Gap at charge neutrality of a Dirac cone in an oblique superlattice with plane group p1

In the infinite plane, H = σ·p + U + mσz with p = −i∇ and

U = 0.2 C₁
m = 0.5 + 0.1 C₂ + 0.1 C₃
C₁ = cos x
C₂ = sin y
C₃ = cos(x − y)

The coordinates are the phases of the reciprocal basis vectors b₁ and b₂, the second anticlockwise of the first, and energies are in units of ħ|b₁| times the cone's velocity. Reciprocal vectors G = (h, j) have integer entries, and |G|² = h² + 0.5hj + 1.5j². Number the bands in order as …, −1, 1, …, continuing from the bare cones. Bound Δ = min E₁(k) − max E₋₁(k). Γ is the point k = 0.

Bounds, including those on ‖W‖ and |k| below, are rounded outwards (lower ones down, upper ones up). Percentages and bounds on Δ come from the printed numbers.

Subdivision bounds the two entries of W = U + mσz: 0.14 ≤ 0.5 + 0.2 C₁ + 0.1 C₂ + 0.1 C₃ ≤ 0.86 and −0.86 ≤ −0.5 + 0.2 C₁ − 0.1 C₂ − 0.1 C₃ ≤ −0.14. So ‖W‖ ≤ 0.86.

H has no lowest level, so a truncated matrix A gives no bound by itself. In the window |E| < 0.88, and for |k| ≤ 0.723, an omitted wave keeps a margin d = |G| − 0.723 − 0.86 − 0.88. If every d is positive, the omitted block of H − E has an inverse between ±1/d, even while W is being switched on. So by the Schur complement, with N states kept, bands −1 and 1 lie between levels N/2 and N/2 + 1 of A − R and the same levels of A + R, where R = Σ W|p⟩⟨p|W/d over the omitted states. A bound counts only if it falls inside the window. Where a coarse search puts the edges:

states | least d | E₋₁ at (0, 0), in A | certified | E₁ at (0, 0), in A | certified
18 | (√4 − 0.723) − 1.74 ≈ −0.46 | −0.4751 | no bound | 0.4751 | no bound
46 | (√9 − 0.723) − 1.74 ≈ 0.54 | −0.47493 | [−0.47494, −0.47492] | 0.47493 | [0.47492, 0.47494]

In A, E₋₁ is too low with 18 states, and E₁ is too high with 18 states. The zone is a polygon with corners (14/23, −10/23), (9/23, 10/23), (9/23, −13/23), (−9/23, 13/23), (−9/23, −10/23) and (−14/23, 10/23).

k | bare cones | E₋₁ | E₁
(0, 0) | 0, 0 | [−0.475, −0.474] | [0.474, 0.475]
(1/2, 0) | −0.50, 0.50 | [−0.626, −0.625] | [0.625, 0.626]
(0, 1/2) | −0.61, 0.61 | [−0.707, −0.706] | [0.706, 0.707]
(1/2, −1/2) | −0.71, 0.71 | [−0.761, −0.759] | [0.759, 0.761]
(14/23, −10/23) | −0.72, 0.72 | [−0.754, −0.753] | [0.753, 0.754]
(9/23, 10/23) | −0.72, 0.72 | [−0.755, −0.754] | [0.754, 0.755]

A is affine in k. On a triangle, the top Ritz value of A + R in the centre's states up to band −1 is convex, and so greatest at a corner. Six triangles give E₋₁ ≤ −0.374:

corners | top Ritz value there
(−9/46, 13/46), (−9/23, 13/23), (−14/23, 10/23) | −0.561, −0.742, −0.735
(0, 0), (−9/46, 13/46), (−14/23, 10/23) | −0.384, −0.576, −0.699
(14/23, −10/23), (−9/23, −10/23), (−14/23, 10/23) | −0.413, −0.649, −0.388
(14/23, −10/23), (−9/23, 13/23), (0, 0) | −0.462, −0.468, −0.465
(14/23, −10/23), (9/23, −13/23), (−9/23, −10/23) | −0.673, −0.738, −0.570
(14/23, −10/23), (9/23, 10/23), (−9/23, 13/23) | −0.374, −0.686, −0.503

For E₁, add to A − R a large multiple of the projector on the centre's states up to band −1. By its rank, the least eigenvalue is still at most the level that bounds E₁. That is concave, and so least at a corner. Six triangles give E₁ ≥ 0.367:

corners | least eigenvalue there
(−9/46, 13/46), (−9/23, 13/23), (−14/23, 10/23) | 0.561, 0.742, 0.735
(0, 0), (−9/46, 13/46), (−14/23, 10/23) | 0.383, 0.576, 0.698
(14/23, −10/23), (−9/23, −10/23), (−14/23, 10/23) | 0.405, 0.646, 0.381
(14/23, −10/23), (−9/23, 13/23), (0, 0) | 0.456, 0.462, 0.465
(14/23, −10/23), (9/23, −13/23), (−9/23, −10/23) | 0.671, 0.738, 0.566
(14/23, −10/23), (9/23, 10/23), (−9/23, 13/23) | 0.367, 0.685, 0.497

Conversely, E₋₁ ≥ −0.47494 at Γ and E₁ ≤ 0.47494 there too, so Δ ≤ 0.94988. The slack is the distance to that, as a share of its size. Now bisect the worst cell repeatedly, each half keeping its parent's bound if that is better.

triangles | max E₋₁ ≤ | min E₁ ≥ | Δ ≥ | slack | time
6 + 6 | −0.374 | 0.367 | 0.741 | 22% | 35 ms
24 + 24 | −0.442 | 0.441 | 0.883 | 7.0% | 0.2 s
100 + 100 | −0.4743 | 0.4743 | 0.9486 | 0.13% | 0.8 s

So 0.9486 ≤ Δ ≤ 0.94988. Discarding the cells whose bounds rule them out puts the maximum within 0.046 of Γ and the minimum within 0.046 of Γ, up to symmetry.